A sum of squares for a compass model in a field on an infinite chain of period two

Each site has a spin ½ with Pauli matrices X, Y, Z, and a string is a product of these. H is the sum of h over all shifts of the site numbers by multiples of 2. Enclose the ground-state energy per cell, e₀, for
  (a) h = Z₁Z₂ + X₂X₃ − 2X₁ − X₂
  (b) h = −4X₁X₂ − 2Z₂Z₃ − X₁ − X₂
  (c) h = 2X₁X₂ + 2Z₂Z₃ − Y₁ − Y₂

Bounds are rounded outwards (lower ones down, upper ones up). Unless stated otherwise, percentages come from the rounded numbers as printed.

(a) Giving each term its own lowest eigenvalue, e₀ ≥ −5. The aim is to write the energy as a constant plus squares A†A, whose means cannot be negative. H is unchanged by shifts. Average the ground state over them, and write ≃ between operators that then have equal means. In A†A, two strings with real coefficients leave a cross term only if they commute, and a relative factor i reverses that. Take
  A₁ = 2 + 9X₂X₃ − 7X₂ − Z₃Z₄ − 2X₃ − 4iX₂Y₃Z₄
    A₁†A₁ = 155 + 72X₂X₃ − 64X₂ + 68Z₃Z₄ − 134X₃ − 2X₂Z₃Z₄ ≃ 155 + 72X₂X₃ − 64X₂ + 68Z₁Z₂ − 134X₁ − 2X₂Z₃Z₄
  A₂ = 2 + Z₁Z₂ − 2X₂
    A₂² = 9 + 4Z₁Z₂ − 8X₂
Let W = A₁†A₁ + A₂², and compare it with the energy term by term:
operator | coefficient in W | in 72h
Z₁Z₂ | 68 + 4 = 72 | 72
X₂X₃ | 72 | 72
X₁ | −134 | −144
X₂ | −64 − 8 = −72 | −72
X₂Z₃Z₄ | −2 | 0
1 | 155 + 9 = 164 | 0
So 72h ≃ W − 164 − 10X₁ + 2X₂Z₃Z₄. As ⟨W⟩ ≥ 0 and no string's mean exceeds 1 in size, e₀ ≥ (−164 − 10 − 2)/72 = −22/9 ≥ −2.4445.

For an upper bound, take the state (unnormalized, with Z = 1 on ↑), repeated every two sites:
  |↑↑⟩ + 2|↑↓⟩ + 2|↓↑⟩ + |↓↓⟩ on sites 1 and 2, with ⟨X₁⟩ = ⟨X₂⟩ = 4/5, ⟨Z₁Z₂⟩ = −3/5
A term's mean is the product of its parts' means in the blocks. This gives ⟨h⟩ = −3/5 + (4/5)·(4/5) − 2·(4/5) − 4/5 = −2.36.

Hence −2.4445 ≤ e₀ ≤ −2.36, a gap of 3.6% of the trial energy's depth below the spectrum's mean (at 0). A ring of 12 sites gives −2.374 (uncertified). Of the unrounded lower bound's slack in that ring, in shares rounded to add up, the squares in turn hold 32%, 6%, and the leftover terms 62%.

(b) Term by term, e₀ ≥ −8. Average as before. Take
  A₁ = 2 − Z₂Z₃ − X₃ − X₄ + iZ₂Y₃X₄
    A₁†A₁ = 8 − 4Z₂Z₃ − 4X₃ − 4X₄ + 4Z₂Z₃X₄ ≃ 8 − 4Z₂Z₃ − 4X₁ − 4X₂ + 4Z₂Z₃X₄
  A₂ = 4 − 4X₃X₄ − iZ₂Y₃ − iX₃Y₄Z₅
    A₂†A₂ = 34 − 32X₃X₄ − 8Z₂Z₃X₄ − 8Z₄Z₅ ≃ 34 − 32X₁X₂ − 8Z₂Z₃X₄ − 8Z₂Z₃
Let W = 2A₁†A₁ + A₂†A₂:
operator | in W | in 8h
X₁X₂ | −32 | −32
Z₂Z₃ | 2·(−4) − 8 = −16 | −16
X₁ | 2·(−4) = −8 | −8
X₂ | 2·(−4) = −8 | −8
Z₂Z₃X₄ | 2·4 − 8 = 0 | 0
1 | 2·8 + 34 = 50 | 0
So 8h ≃ W − 50. As ⟨W⟩ ≥ 0, e₀ ≥ −25/4 = −6.25.

For an upper bound, start from the uniform mixture with X₁ = X₁X₂ = 1, repeated every two sites. With c = cos θ and s = sin θ, U = exp(iθG/2) has U†PU = cP + i·sPG if P anticommutes with G. Apply U, with all its repeats, for
  G = Z₂Y₃, c₁ = 40/41, s₁ = 9/41
Only products of the fixed strings have nonzero means in the starting state, so ⟨X₁X₂⟩ = c₁² = 1600/1681, ⟨Z₂Z₃⟩ = s₁ = 9/41, ⟨X₁⟩ = ⟨X₂⟩ = c₁ = 40/41. This gives ⟨h⟩ = −4·(1600/1681) − 2·(9/41) − 40/41 − 40/41 ≤ −6.1975.

Hence −6.25 ≤ e₀ ≤ −6.1975, a gap of 0.85% of the trial energy's depth below the spectrum's mean (at 0). A ring of 12 sites gives −6.201. The squares hold 70%, 30%.

(c) Term by term, e₀ ≥ −6. Average as before. Take
  A₁ = 6 + 2X₁X₂ + 8Z₂Z₃ − 4Y₂ + iZ₁X₂ + 2iZ₂X₃ + 3iZ₂Y₃X₄
    A₁†A₁ = 134 + 24X₁X₂ + 96Z₂Z₃ − 48Y₂ + 4Y₁ + 8X₁Y₂X₃ + 12X₁Y₂Y₃X₄ − 16Z₁Y₂Z₃ − 32Y₃ + 48X₃X₄ − 8Z₁Z₂ + 16X₂X₃ + 24X₂Y₃X₄ ≃ 134 + 72X₁X₂ + 96Z₂Z₃ − 48Y₂ − 28Y₁ + 8X₁Y₂X₃ + 12X₁Y₂Y₃X₄ − 16Z₁Y₂Z₃ − 8Z₁Z₂ + 16X₂X₃ + 24X₂Y₃X₄
  A₂ = 8 + 9X₃X₄ − 6Y₃ − 4iX₂Z₃ − 2iX₃Z₄ − 2iX₁Y₂Z₃ − 4iX₃Y₄Z₅
    A₂†A₂ = 221 + 144X₃X₄ − 96Y₃ − 72X₂Y₃X₄ − 36Y₄ − 36X₁Y₂Y₃X₄ + 72Z₄Z₅ − 48X₂X₃ + 24Z₃Z₄ − 24X₁Y₂X₃ + 48Z₃Y₄Z₅ ≃ 221 + 144X₁X₂ − 96Y₁ − 72X₂Y₃X₄ − 36Y₂ − 36X₁Y₂Y₃X₄ + 72Z₂Z₃ − 48X₂X₃ + 24Z₁Z₂ − 24X₁Y₂X₃ + 48Z₁Y₂Z₃
Let W = 3A₁†A₁ + A₂†A₂:
operator | in W | in 180h
X₁X₂ | 3·72 + 144 = 360 | 360
Z₂Z₃ | 3·96 + 72 = 360 | 360
Y₁ | 3·(−28) − 96 = −180 | −180
Y₂ | 3·(−48) − 36 = −180 | −180
X₁Y₂X₃ | 3·8 − 24 = 0 | 0
X₁Y₂Y₃X₄ | 3·12 − 36 = 0 | 0
Z₁Y₂Z₃ | 3·(−16) + 48 = 0 | 0
Z₁Z₂ | 3·(−8) + 24 = 0 | 0
X₂X₃ | 3·16 − 48 = 0 | 0
X₂Y₃X₄ | 3·24 − 72 = 0 | 0
1 | 3·134 + 221 = 623 | 0
So 180h ≃ W − 623. Thus e₀ ≥ −623/180 ≥ −3.4612.

For an upper bound, start from the state with Y₁ = Y₂ = 1, repeated every two sites. Apply U, with all its repeats, in turn for
  G = X₁Z₂, c₁ = 21/29, s₁ = −20/29
  G = Z₂X₃, c₂ = 15/17, s₂ = 8/17
  G = X₂Z₃, c₃ = 40/41, s₃ = 9/41
Then ⟨X₁X₂⟩ = s₁c₂c₃ = −12000/20213, ⟨Z₂Z₃⟩ = −c₁s₂c₃ − c₁c₂s₃ = −9555/20213, ⟨Y₁⟩ = ⟨Y₂⟩ = c₁c₂c₃ − c₁s₂s₃ = 11088/20213. This gives ⟨h⟩ = 2·(−12000/20213) + 2·(−9555/20213) − 11088/20213 − 11088/20213 ≤ −3.2299.

Hence −3.4612 ≤ e₀ ≤ −3.2299, a gap of 7.2% of the trial energy's depth below the spectrum's mean (at 0). A ring of 12 sites gives −3.356. The squares hold 86%, 14%.